Gap of a frustration-free condensate with 3 modes

N bosons with annihilators a, b, c have the Hamiltonian H/N, where H = B₁†B₁ + 2B₂†B₂ + B₃†B₃ and
B₁ = a² − bc
B₂ = a² − c²
B₃ = ac − b²
Bound the least nonzero level Δ as N → ∞.

All bounds are rounded outwards (lower ones down, upper ones up). The percentage width comes from the printed bounds.

H is a sum of positive terms hᵢⱼ, one for each pair of particles. On monomials in the creation operators it acts by differentiation, and is an integer matrix. Two particles: H = [[6,−1,−4], [−2,1,0], [−4,0,4]] on a²,bc,c²; H = [[1,−2], [−1,2]] on ac,b²; and H = 0 on any other pair. So a pair term has norm at most 9.275.

Upper bounds. A condensate φ on which every B vanishes has zero energy. Move one boson to an eigenvector of the weighted sum of ∇B∇Bᵀ/|φ|². That state is an eigenstate of H/N up to an error of order 1/√N, so each nonzero eigenvalue x is at least Δ. For example, by amplitudes a:b:c,
1:1:1 has [[13,−4,−9], [−4,5,−1], [−9,−1,10]]/3, x(3x − 7)(x − 7) = 0, so Δ ≤ 7/3.

Lower bounds. H² sums products of pair terms that coincide (≥ 0), share one particle (T) or are disjoint (R ≥ 0). If T + tR ≥ κH for n particles and some fixed t, averaging over the n-subsets of N particles gives T + tR(n − 3)/(N − 3) ≥ κH(N − 2)/(n − 2). For large N the left side is at most H², so Δ ≥ κ/(n − 2). For n = 3, κ is the least generalized eigenvalue away from the zero mode. On the class of connected states on which H acts:
a³,a²b,a²c,ab²,abc,ac²,b³,b²c,bc²,c³: H = [[18,0,0,0,−1,−4,0,0,0,0], [0,6,0,0,0,0,0,−2,−4,0], [0,0,8,−2,0,0,0,0,−2,−12], [0,0,−2,2,0,0,0,0,0,0], [−6,0,0,0,2,0,−6,0,0,0], [−12,0,0,0,0,6,0,−2,0,0], [0,0,0,0,−1,0,6,0,0,0], [0,−2,0,0,0,−2,0,4,0,0], [0,−4,−2,0,0,0,0,0,6,0], [0,0,−4,0,0,0,0,0,0,12]], T = [[216,0,0,0,−13,−56,6,8,0,0], [0,2,8,0,0,4,0,−6,−8,0], [0,8,60,−14,0,0,0,0,−14,−120], [0,0,−14,2,0,0,0,0,4,24], [−78,0,0,0,10,16,−30,0,0,0], [−168,4,0,0,8,50,0,−14,0,0], [6,0,0,0,−5,0,24,0,0,0], [24,−6,0,0,0,−14,0,12,0,0], [0,−8,−14,4,0,0,0,0,18,0], [0,0,−40,8,0,0,0,0,0,96]], κ(κ − 3)(κ³ − 10κ² − 3κ + 104)(κ⁴ − 15κ³ + 23κ² + 103κ − 32) = 0, κ = −2.952
That proves nothing.

Lower bounds on Δ as n grows. Knabe's version uses only the n-particle gap ε and the pair term's norm, and the other columns are κ/(n − 2):
n | largest matrix | gap ε of H ≥ | Knabe (ε − 9.275)/(n − 2) | t = 0 | t = 1 | t = 100 | seconds
3 | 10 | 0.2797 | none | fails (≈ −3.0) | fails (≈ −3.0) | fails (≈ −3.0) | 0.01
4 | 15 | 1.414 | none | fails (≈ −2.0) | fails (≈ −1.1) | 0.312 | 0.02
5 | 21 | 2.73 | none | fails (≈ −0.86) | fails (≈ −0.058) | 2.3262 | 0.01
7 | 36 | 6.365 | none | fails (≈ −0.20) | 0.756 | 2.3300 | 0.02
10 | 66 | 14.21 | 0.616 | 0.177 | 1.47 | 2.3314 | 0.04
15 | 136 | 32.42 | 1.78 | 0.378 | 2.266 | 2.3322 | 0.09
25 | 351 | 55.76 | 2.02 | 0.504 | 2.297 | 2.33274 | 0.6

So 2.33274 ≤ Δ ≤ 7/3, a width of 0.025% of the upper bound. A worst state (uncertified) at n = 25, t = 100 has mean composition 32:35:33%, against 33:33:33% (100% in all before rounding) for the best condensate above.